Zero-energy scattering off a soft barrier

(a) In three dimensions H = −∇² + V (ħ²/2m = 1), with V = 20/r for r < 1 and V = 0 beyond. The regular zero-energy solution with ℓ = 0 has the radial part 1 − a/r outside. Enclose a.
(b) The regular zero-energy solution with ℓ = 1 has the radial part r(1 − a/r³) outside. The rest is as in (a).
(c) The regular zero-energy solution with ℓ = 2 has the radial part r²(1 − a/r⁵) outside. The rest is as in (a).

Bounds are rounded outwards (lower ones down, upper ones up). Gaps and percentages come from the rounded numbers as printed.

(a) Write that part as f. Then f + Kf = 1, where K takes each rⁿ in Vf to (n + 3 − rⁿ⁺²)/((n + 2)(n + 3)). K is positive for the product (f, g) = ∫Vfg r²dr, and a = (1, (1 + K)⁻¹1). The Born terms are mₖ = (1, Kᵏ1).

m₀ = (1, 1) = 10. As K ≥ 0, a ≤ 10.

K1 = 20 − 10r, so m₁ = (1, K1) = 200 − 200/3 = 400/3. Schwinger's a ≥ 2(1, g) − (g, (1 + K)g) with constant g gives a ≥ m₀²/(m₀ + m₁) = 10²/(430/3) = 30/43 > 0.6976.

m₂ = (K1, K1) = 4000 − 8000/3 + 500 = 5500/3. The same step on m₀ − a = (1, K(1 + K)⁻¹1) gives a ≤ m₀ − m₁²/(m₁ + m₂) = 10 − (400/3)²/(5900/3) = 170/177 < 0.9605.

K²1 = 300 − 200r + 100r²/3, so m₃ = (K1, K²1) = 60000 − 140000/3 + 40000/3 − 4000/3 = 76000/3. With g spanned by 1 and K1, the matrix of 1 + K is M = [[430/3, 5900/3], [5900/3, 81500/3]], and b = (m₀, m₁) gives a ≥ b·M⁻¹b = 30/43 + (−500/129)²/(23500/129) = 110/141 > 0.7801.

m₄ = (K²1, K²1) = 900000 − 800000 + 300000 − 160000/3 + 100000/27 = 9460000/27. Now the matrix of K + K² is M = [[5900/3, 81500/3], [81500/3, 10144000/27]], and b = (m₁, m₂) gives a ≤ m₀ − b·M⁻¹b = 10 − [1600/177 + (−500/59)²/(693500/1593)] = 3310/4161 < 0.7955.

So 0.7801 ≤ a ≤ 0.7955, a gap of 2.0% of a itself. Numerically (uncertified) a ≈ 0.78929. On the same scale the lower bounds 0.6976 and 0.7801 miss it by 12% and 1.2%, and the upper bounds 10.0000, 0.9605 and 0.7955 by 1167%, 22% and 0.79%. The partial sums of the Born series Σ(−1)ᵏmₖ are 10.0, −123, 1710, −23623 and 326747, and it diverges, since its terms have begun to grow.

(b) Write that part as rf. Then f + Kf = 1, where K takes each rⁿ in Vf to ((n + 5)/3 − rⁿ⁺²)/((n + 2)(n + 5)). K is positive for the product (f, g) = (1/3)∫Vfg r⁴dr, and a = (1, (1 + K)⁻¹1).

m₀ = (1, 1) = 5/3. As K ≥ 0, a ≤ 5/3 < 1.6667.

K1 = 20/3 − 5r, so m₁ = (1, K1) = 100/9 − 20/3 = 40/9. Schwinger's a ≥ 2(1, g) − (g, (1 + K)g) with constant g gives a ≥ m₀²/(m₀ + m₁) = (5/3)²/(55/9) = 5/11 > 0.4545.

m₂ = (K1, K1) = 2000/27 − 800/9 + 250/9 = 350/27. The same step on m₀ − a = (1, K(1 + K)⁻¹1) gives a ≤ m₀ − m₁²/(m₁ + m₂) = 5/3 − (40/9)²/(470/27) = 25/47 < 0.5320.

K²1 = 250/9 − 100r/3 + 10r², so m₃ = (K1, K²1) = 25000/81 − 13000/27 + 7000/27 − 1000/21 = 22000/567. With g spanned by 1 and K1, the matrix of 1 + K is M = [[55/9, 470/27], [470/27, 29350/567]], and b = (m₀, m₁) gives a ≥ b·M⁻¹b = 5/11 + (−10/33)²/(1510/693) = 75/151 > 0.4966.

m₄ = (K²1, K²1) = 312500/243 − 200000/81 + 50000/27 − 40000/63 + 250/3 = 199250/1701. Now the matrix of K + K² is M = [[470/27, 29350/567], [29350/567, 265250/1701]], and b = (m₁, m₂) gives a ≤ m₀ − b·M⁻¹b = 5/3 − [160/141 + (−250/987)²/(125000/62181)] = 1/2 = 0.5.

So 0.4966 ≤ a ≤ 0.5000, a gap of 0.68% of a itself. Numerically (uncertified) a ≈ 0.49912. On the same scale the lower bounds 0.4545 and 0.4966 miss it by 8.9% and 0.50%, and the upper bounds 1.6667, 0.5320 and 0.5000 by 234%, 6.6% and 0.18%. The partial sums of the Born series Σ(−1)ᵏmₖ are 1.67, −2.78, 10.2, −28.6 and 88.5, and it diverges, since its terms have begun to grow.

(c) Write that part as r²f. Then f + Kf = 1, where K takes each rⁿ in Vf to ((n + 7)/5 − rⁿ⁺²)/((n + 2)(n + 7)). K is positive for the product (f, g) = (1/5)∫Vfg r⁶dr, and a = (1, (1 + K)⁻¹1).

m₀ = (1, 1) = 2/3. As K ≥ 0, a ≤ 2/3 < 0.66667.

K1 = 4 − 10r/3, so m₁ = (1, K1) = 8/3 − 40/21 = 16/21. Schwinger's a ≥ 2(1, g) − (g, (1 + K)g) with constant g gives a ≥ m₀²/(m₀ + m₁) = (2/3)²/(10/7) = 14/45 > 0.31111.

m₂ = (K1, K1) = 32/3 − 320/21 + 50/9 = 62/63. The same step on m₀ − a = (1, K(1 + K)⁻¹1) gives a ≤ m₀ − m₁²/(m₁ + m₂) = 2/3 − (16/21)²/(110/63) = 386/1155 < 0.33420.

K²1 = 28/3 − 40r/3 + 100r²/21, so m₃ = (K1, K²1) = 224/9 − 3040/63 + 2000/63 − 4000/567 = 752/567. With g spanned by 1 and K1, the matrix of 1 + K is M = [[10/7, 110/63], [110/63, 1310/567]], and b = (m₀, m₁) gives a ≥ b·M⁻¹b = 14/45 + (−10/189)²/(100/567) = 103/315 > 0.32698.

m₄ = (K²1, K²1) = 1568/27 − 1280/9 + 400/3 − 32000/567 + 4000/441 = 7216/3969. Now the matrix of K + K² is M = [[110/63, 1310/567], [1310/567, 4160/1323]], and b = (m₁, m₂) gives a ≤ m₀ − b·M⁻¹b = 2/3 − [128/385 + (−50/2079)²/(34250/392931)] = 4712/14385 < 0.32757.

So 0.32698 ≤ a ≤ 0.32757, a gap of 0.18% of a itself. Numerically (uncertified) a ≈ 0.327453. On the same scale the lower bounds 0.31111 and 0.32698 miss it by 5.0% and 0.14%, and the upper bounds 0.66667, 0.33420 and 0.32757 by 104%, 2.1% and 0.036%. The partial sums of the Born series Σ(−1)ᵏmₖ are 0.667, −0.0952, 0.889, −0.437 and 1.38, and it diverges, since its terms have begun to grow.